Borromean windows of AABB and its parts, in soft-core wells

Particles move in the three-dimensional continuum at zero total momentum, with H = Σkᵢpᵢ² + gΣxᵢⱼ v(rᵢⱼ), p = −i∇ and v(r) = 6 exp(−(r/0.4)²) − exp(−r²). Here k = ħ²/2m is 1 for A and 1/3 for B, and x is 1.2 for AA, 1 for AB and 0.5 for BB. Like particles are bosons. For AAB, ABB and AABB, numbered as written, bound the critical g above which H has negative spectrum. Which can be bound while none of their parts is?

Bounds are rounded outwards (lower ones down, upper ones up), which can only narrow a proved window. The table's ratios come from the printed bounds, and are also rounded outwards.

Counting nodes at zero energy shows that p² + gv first binds at g₀ ∈ [4.928, 4.9281]. So a pair binds at g₀(kᵢ + kⱼ)/x, which is in [8.213, 8.214] for AA, [6.570, 6.571] for AB and [6.570, 6.571] for BB.
If the kinetic energy T is at least Σaᵢⱼpᵢⱼ², with each pᵢⱼ conjugate to rᵢⱼ, then H ≥ 0 for g ≤ g₀ min(a/x). The naive shares (kᵢ + kⱼ)/(number of bodies − 1) drop each pair's overall motion, and Hall and Post's (kᵢ + kⱼ)(mᵢ + mⱼ)/Σm do not. Better still, take a simplex with squared edges Dᵢⱼ, put (Dⱼₗ − Dᵢₗ)/2Dᵢⱼ of each spectator's pₗ into pᵢⱼ, match T whenever pᵢ = −pⱼ and the rest vanish, and tune D until a is nearly proportional to x. Shares and their equations are exact rationals, used unrounded, and decimals of a/x are rounded down. In the other direction, a trial state has negative energy above g = ⟨T⟩/⟨−Σxv⟩.

AAB. For AA and AB, the naive a/x = (5/6, 2/3) gives 3.285, and Hall and Post's (2/3, 16/15) gives 3.285. Edges D₁₂ = 31 and D₁₃ = 23 give p₁₂ = (p₁ − p₂)/2 and p₁₃ = (p₁ − p₃)/2 − (4/23)p₂. Matching needs
a₁₂ + 0.9083 a₁₃ ≈ 2
(1/4) a₁₂ + 1.1063 a₁₃ ≈ 1.333
so T ≈ 1.139 p₁₂² + 0.9478 (p₁₃² + p₂₃²). Now a/x ≥ (0.9492, 0.9477), and nothing binds up to 4.670.

ABB. For AB and BB, the naive a/x = (2/3, 2/3) gives 3.285, and Hall and Post's (16/21, 8/7) gives 3.754. Edges D₁₂ = 11 and D₂₃ = 8 give p₁₂ = (p₁ − p₂)/2 − (3/22)p₃ and p₂₃ = (p₂ − p₃)/2. Matching needs
(170/121) a₁₂ + (1/4) a₂₃ = 4/3
(32/121) a₁₂ + a₂₃ = 2/3
so T = (847/972) (p₁₂² + p₁₃²) + (106/243) p₂₃². Now a/x ≥ (0.8713, 0.8724), and nothing binds up to 4.293.

AABB. For AA, AB and BB, the naive a/x = (5/9, 4/9, 4/9) gives 2.190, and Hall and Post's (5/12, 2/3, 1) gives only 2.053. Edges D₁₂ = 78, D₁₃ = 59 and D₃₄ = 41 give p₁₂ = (p₁ − p₂)/2, p₁₃ = (p₁ − p₃)/2 − (19/118)p₂ − (9/59)p₄ and p₃₄ = (p₃ − p₄)/2. Matching needs
a₁₂ + 1.7478 a₁₃ ≈ 2
(1/4) a₁₂ + 1.5408 a₁₃ + (1/4) a₃₄ ≈ 1.333
0.4829 a₁₃ + a₃₄ ≈ 0.6667
so T ≈ 0.8148 p₁₂² + 0.6781 (p₁₃² + p₁₄² + p₂₃² + p₂₄²) + 0.3392 p₃₄². Now a/x ≥ (0.6790, 0.6781, 0.6784), and nothing binds up to 3.341.

Sums of correlated Gaussians (their number and time in brackets) give upper bounds. The last column is the critical g relative to the g at which one of the cluster's pairs first binds, so it is at most 1.
cluster | critical g ≥ | ≤, small basis | ≤, large basis | ratio
AAB | 4.670 | 5.814 (8, 0.1 s) | 5.680 (32, 0.7 s) | [0.710, 0.865]
ABB | 4.293 | 5.358 (8, 0.08 s) | 5.247 (32, 0.6 s) | [0.653, 0.799]
AABB | 3.341 | 4.485 (10, 0.3 s) | 4.408 (48, 6.3 s) | [0.508, 0.671]
AAB is bound with no bound part for 5.680 < g ≤ 6.570. ABB is bound with no bound part for 5.247 < g ≤ 6.570. AABB has negative spectrum before any pair does, but ABB is only excluded up to 4.293, so which of them binds first is undecided.